Li²⁺ in a spherical cavity with a Robin wall: Temple and Lehmann bounds

In atomic units, H = −½∇² − 3/r acts in the 3D continuum region r < 0.5, with ∂ψ/∂r = −2ψ at r = 0.5. Enclose E, the lowest level with ℓ = 1. Levels are counted within that sector.

Bounds, including intermediate ones, are rounded outwards (lower ones down, upper ones up). Gaps and percentages come from the printed numbers.

If E < ρ ≤ E₂, the second level, then (H − E)(H − ρ) ≥ 0. That gives Temple's E ≥ ⟨H⟩ − variance/(ρ − ⟨H⟩) whenever ⟨H⟩ < ρ. A polynomial with one node whose local energy Hψ/ψ is proved to exceed 61.9 shows that E₂ does too. Rounding down, take ρ = 61.

Put r = ½x and write the radial function as r f(x). On 0 < x < 1,
  Hf = [−2x f″ − 8f′ − 6f]/x.
The measure is x⁴ dx, and f needs f′(1) = −2f(1). The first three basis functions are
  f₁ = 3 − 2x,  Hf₁ = −2/x + 12
  f₂ = 4x − 3x²,  Hf₂ = −32/x + 36 + 18x
  f₃ = 5x² − 4x³,  Hf₃ = −100 + 114x + 24x²
i, j | ⟨fᵢ, fⱼ⟩ | ⟨fᵢ, Hfⱼ⟩ | ⟨Hfᵢ, Hfⱼ⟩
1, 1 | 13/35 | 5/2 | 272/15
1, 2 | 9/28 | 79/35 | 338/15
2, 2 | 2/7 | 351/140 | 5924/105
1, 3 | 71/252 | 43/21 | 894/35
2, 3 | 23/90 | 31/12 | 2694/35
3, 3 | 23/99 | 1213/420 | 832/7

Alone, f₁ has ⟨H⟩ = 175/26 ≈ 6.73077 and variance 3.517. Subtracting 3.517/54.27 ≈ 0.06481 gives E ≥ 6.6659.
The 2×2 secular equation 55ε² − 3812ε + 22994 = 0 has roots 6.6749 and 62.635 (rounded up), so E ≤ 6.6749. Lehmann's vector, which maximizes the Temple bound, is near
  f = 5f₁ − f₂ = 15 − 14x + 3x²,
  Hf = 22/x + 24 − 18x,
with ⟨H⟩ = 5941/890 ≈ 6.67528 and variance 0.1807. Subtracting 0.1807/54.32 ≈ 0.00333 gives E ≥ 6.67195.
The 3×3 secular equation ε³ − 233.393ε² + 11778.3ε − 68509.2 ≈ 0 has roots 6.6740, 62.515 and 164.21 (rounded up), so E ≤ 6.6740. Lehmann's vector is near
  f = 29f₁ − 2f₂ − 2f₃ = 87 − 66x − 4x² + 8x³,
  Hf = 6/x + 476 − 264x − 48x²,
with ⟨H⟩ ≈ 6.6744961 and variance 0.03240. Subtracting 0.03240/54.33 ≈ 0.0005964 gives E ≥ 6.673899.

More polynomials close the gap, which is given relative to Δ = E₂ − E ≈ 55.3:
functions | Ritz upper | Temple with Ritz's vector | Lehmann lower | gap/Δ | seconds
1 | 6.731 | 6.665 | 6.665 | 0.0012 | 0.001
2 | 6.6749 | 6.6719 | 6.6719 | 5.4e-5 | 0.002
3 | 6.673925 | 6.673853 | 6.673899 | 4.7e-7 | 0.003
4 | 6.67391362 | 6.67391341 | 6.67391344 | 3.3e-9 | 0.004

At ρ = 61, raising the lower bound from 6.673899 to 6.67391344 closes 56% of the 3-function gap.

Local-energy bounds on the same level as the outer wall moves:
outer wall's r | lower | upper
0.35 | 15.482 | 15.483
0.45 | 8.650 | 8.651
0.5 | 6.673 | 6.674
0.65 | 3.258 | 3.259